Ising model on the flattened diamond lattice, with J₁, J₂, J₃ and J₄

The infinite flattened diamond lattice has sites (0,0,0), (1,1,1), repeated with periods (0,0,4), (2,0,2) and (0,2,2), with metric R² = 7x² + 7y² + z². Each site has a spin σ = ±1, and H = Σ J σᵢσⱼ, counting each pair once, with couplings labelled by symmetry class.

class | R² | example | pairs per site
1 | 15 | (0,0,0) to (1,1,1) | 2
2 | 16 | (0,0,0) to (0,0,4) | 1
3 | 23 | (0,0,0) to (−1,1,3) | 2
4 | 32 | (0,0,0) to (2,0,2) | 4

Bound the ground-state energy per site, E₀, for (J₁, J₂, J₃, J₄) = (3, 2, 1, 1), (−4, 3, 1, 1), (−6, 1, 2, 3) and (3, 2, −2, 1).

With spatial averages C = ⟨σᵢσⱼ⟩, the energy per site is E = 2J₁C₁ + J₂C₂ + 2J₃C₃ + 4J₄C₄. An inequality that holds in every state of a small cluster can be averaged over all the cluster's symmetry images. That makes it a linear constraint on these moments in any configuration, periodic or not. Below, a, b, c, … are the values on a cluster's sites, in order, and brackets give the classes of their pairs. Each step adds a constraint that the last optimum violates, and minimizes E again. The steps were picked from a wider search, with the final certificate known.

For (3, 2, 1, 1), E = 6C₁ + 2C₂ + 2C₃ + 4C₄. Term by term, E ≥ −14 at the moments (C₁, C₂, C₃, C₄) = (−1, −1, −1, −1).
On the triangle a (0,0,0), b (1,1,1), c (2,0,2) [ab, bc in class 1; ac in 4], ⟨(a+b+c)²⟩ = 3 + 4C₁ + 2C₄ ≥ 1, as the sum is odd, so L₁ = 1 + 2C₁ + C₄ ≥ 0. It was −2 at the last optimum; now linear programming gives E ≥ −8 at (0, −1, −1, −1).
On the triangle a (2,0,−2), b (0,0,0), c (1,1,1) [bc in 1; ac in 3; ab in 4], (a+b+c)² ≥ 1 gives L₂ = 1 + C₁ + C₃ + C₄ ≥ 0. It was −1; now E ≥ −6 at (−1, −1, −1, 1).
On (0,0,0), (1,1,1), (0,0,4) [ab in 1; ac in 2; bc in 3], (a+b+c)² ≥ 1 gives L₃ = 1 + C₁ + C₂ + C₃ ≥ 0. It was −2, but (0, −1, 0, −1) still reaches −6.
On (0,0,0), (2,0,2), (0,0,4) [ac in 2; ab, bc in 4], (a+b+c)² ≥ 1 gives L₄ = 1 + C₂ + 2C₄ ≥ 0. It was −2; now E ≥ −14/3 at (−1/3, −1/3, −1/3, −1/3).
On a (0,0,0), b (1,1,1), c (2,0,2), d (1,−1,3), e (0,0,4) [ab, bc, cd, de in 1; ae in 2; ad, be in 3; ac, bd, ce in 4], ⟨(a+b+c+d+e)²⟩ = 5 + 8C₁ + 2C₂ + 4C₃ + 6C₄ ≥ 1, so L₅ = 2 + 4C₁ + C₂ + 2C₃ + 3C₄ ≥ 0. It was −4/3; now E ≥ −4 at (−1/2, −1, 1/2, 0).
The certificate is E + 4 = L₁ + L₅ + (1 + C₂), in which no term is negative. From above, a search of periodic cells suggests σ = −1 only where x + y − z ≡ 0, 5 mod 8 (4-site cell). Per cell 6 of 8, 4 of 4, 2 of 8 and 8 of 16 pairs are antiparallel, which matches the optimum, so E₀ = −4.
Relative to the ordering energy (a uniformly random configuration’s energy minus this one’s), 4, the gap went 250%, 100%, 50%, 50%, 17%, 0, and dropping one constraint reopens it to 17% (L₁) or 17% (L₅). For general couplings the multipliers are (3J₁ − 3J₃ − 4J₄)/2 on L₁, J₁ + J₃ − 4J₄ on L₃, (J₃ + 4J₄ − J₁)/2 on L₅ and (2J₂ + 4J₄ − J₁ − 3J₃)/2 on (1 + C₂). Varying J₃ alone, the proof holds for 1 ≤ J₃ ≤ 5/3. Above 5/3 the structure is beaten by σ = −1 only where x ≡ 0 mod 2 (2-site cell), with moments (−1, 1, −1, 1).

For (−4, 3, 1, 1), E = −8C₁ + 3C₂ + 2C₃ + 4C₄. With L₁ to L₅, E ≥ −13 at (1, −1, −1, 0).
On the sites of L₁, (a−b+c)² ≥ 1 gives L₆ = 1 − 2C₁ + C₄ ≥ 0. It was −1; now E ≥ −9 at (1, −1, −1, 1).
On the sites of L₂, (a−b+c)² ≥ 1 gives L₇ = 1 − C₁ + C₃ − C₄ ≥ 0. It was −2; now E ≥ −8 at (1/2, −1, −1/2, 0).
The certificate is E + 8 = (3/2)L₃ + (9/2)L₆ + (1/2)L₇ + (3/2)(1 + C₂). Take σ = −1 only where x + y − z ≡ 0, 1 mod 8 (4-site cell). Per cell 2 of 8, 4 of 4, 6 of 8 and 8 of 16 pairs are antiparallel, which matches the optimum, so E₀ = −8.
Relative to the ordering energy, 8, the gap went 63%, 13%, 0, and dropping one constraint reopens it to 38% (L₆) or 13% (L₇). Dropping just L₃ costs nothing. As C₁ = 1/2 + (1/4)L₃ − (1/4)L₆ − (1/4)L₇ − (1/4)(1 + C₂), any configuration within ε of E₀ has 1/2 − (1/2)ε ≤ C₁ ≤ 1/2 + (1/6)ε.

For (−6, 1, 2, 3), E = −12C₁ + C₂ + 4C₃ + 12C₄. With L₁ to L₇, E ≥ −37/3 at (1/3, −1/3, −1, −1/3).
The certificate is E + 37/3 = (8/3)L₂ + L₄ + (22/3)L₆ + (4/3)(1 + C₃). Take σ = −1 only where z ≡ 0, 1, 2 mod 6 (6-site cell). Per cell 4 of 12, 4 of 6, 12 of 12 and 16 of 24 pairs are antiparallel, which matches the optimum, so E₀ = −37/3.
Relative to the ordering energy, 37/3, dropping one constraint reopens the gap to 2.2% (L₂) or 119% (L₆). Dropping just L₄ costs nothing. The simpler choice of σ = −1 only where z ≡ 0, 1 mod 4 (4-site cell) has moments (0, 1, 0, −1), so the certificate's nonzero term is 1 + C₃ = 1, and it lies (4/3)·1 = 4/3 above the lower bound.

For (3, 2, −2, 1), E = 6C₁ + 2C₂ − 4C₃ + 4C₄. With L₁ to L₇, E ≥ −9 at (−1/2, −1, 1, 0).
On the sites of L₃, (a−b+c)² ≥ 1 gives L₈ = 1 − C₁ + C₂ − C₃ ≥ 0. It was −1/2; now E ≥ −8 at (−1, −1, 1, 1).
The certificate is E + 8 = 4L₁ + 2L₈ + 2(1 − C₃). Take σ = +1 only where z ≡ 0 mod 3 (6-site cell). Per cell 8 of 12, 4 of 6, 0 of 12 and 16 of 24 pairs are antiparallel, and the moments are (−1/3, −1/3, 1, −1/3), so E₀ = −8.
Relative to the ordering energy, 8, the gap went 13%, 0, and dropping one constraint reopens it to 33% (L₁) or 13% (L₈). The simpler choice of σ = −1 only where x + y − z ≡ 0, 5 mod 8 (4-site cell) has moments (−1/2, −1, 1/2, 0), so the certificate's nonzero term is 1 − C₃ = 1/2, and it lies 2·(1/2) = 1 above the lower bound.

The searches whose results were kept took under 0.01 s, with candidate clusters and inequalities already listed.